Is there a bond in the 6gσ state of FH⁹⁺?

An electron in ℝ³ has H = −½Δ − 9/r_A − 1/r_B in atomic units, with A and B fixed R apart. In ξ = (r_A+r_B)/R and η = (r_B−r_A)/R, the level that becomes 6g in the united atom, 6gσ, has axial angular momentum m = 0, one node in ξ and 4 nodes in η. With its energy E(R), does W = E + 9/R have a well, or dip under its limit at infinite R?

Bounds are rounded outwards (lower ones down, upper ones up), with distances after "good to" rounded up. The percentage and the limit on t come from the printed numbers, and are rounded down.

2sσ, 3pσ, 4dσ, 5fσ and 6gσ never cross, so at large R they end at −81/8 (n = 2 on A), −9/2 (n = 3 on A), −81/32 (n = 4 on A), −81/50 (n = 5 on A) and −9/8 (n = 6 on A), 6gσ with parabolic numbers n₁ = 1, n₂ = 4. There W ≈ −9/8 + 8/R − 3/R² − 38/(9R³) (uncertified), which repels at long range through the charges 1 and 8 of the fragments.

With E = −2p²/R², 2r_Ar_B(H−E) is the sum of X = −∂(ξ²−1)∂ + p²(ξ²−1) − 10Rξ on ξ > 1 and Y = −∂(1−η²)∂ + p²(1−η²) − 8Rη on |η| < 1. X's second eigenvalue α and Y's fifth β grow with p and cancel at the level, so 6gσ lies above a trial energy exactly when α + β > 0 there. On Laguerre and Legendre series, X and Y are diagonal plus a sum of squares. Dropping the squares beyond a cut gives exact floors under α and β, and zeroing the coefficients beyond it gives ceilings. At R = 5.6, cuts at N Laguerre and L Legendre terms give:
N | L | W ≥ | W ≤ | above −9/8?
3 | 6 | −1.05 | 0.50 | yes
3 | 8 | −0.35 | 0.31 | yes
3 | 10 | 0.10 | 0.23 | yes
4 | 12 | 0.19 | 0.21 | yes

By the virial theorem the product RE falls as R grows, with slope −⟨−½Δ⟩. So a floor under E at R keeps W ≥ −9/8 inwards as far as (RE + 9)/(−9/8). From R = 60:
E(60) ≥ −1.15, so RW ≥ 60×(−1.15) + 9 = −60, good to 53.4.
E(53.4) ≥ −1.15, so RW ≥ 53.4×(−1.15) + 9 = −52.41, good to 46.6.
E(46.6) ≥ −1.15, so RW ≥ 46.6×(−1.15) + 9 = −44.59, good to 39.7.
E(39.7) ≥ −1.16, so RW ≥ 39.7×(−1.16) + 9 = −37.052, good to 33.
E(33) ≥ −1.16, so RW ≥ 33×(−1.16) + 9 = −29.28, good to 26.1.
E(26.1) ≥ −1.17, so RW ≥ 26.1×(−1.17) + 9 = −21.537, good to 19.2.
E(19.2) ≥ −1.19, so RW ≥ 19.2×(−1.19) + 9 = −13.848, good to 12.4.
E(12.4) ≥ −1.23, so RW ≥ 12.4×(−1.23) + 9 = −6.252, good to 5.6.
E(5.6) ≥ −1.41, so RW ≥ 5.6×(−1.41) + 9 = 1.104, which isn't negative.
These 9 steps (0.1 s) prove W ≥ −9/8 for all R ≤ 60. They exclude neither a well above −9/8 nor one beyond 60. The 8/R alone would allow steps of 8/(9/8) ≈ 7.11; the first is 6.6, and the shortest but the last 6.6.

At R = 5.6, E ≤ −1.406 lies at least 0.281 under −9/8, which is at least 17.4% of the repulsion 9/5.6. Multiplying both charges by t and dividing R by t multiplies E by t² and the repulsion by t³, so 6gσ would dip under its limit for t < 0.174.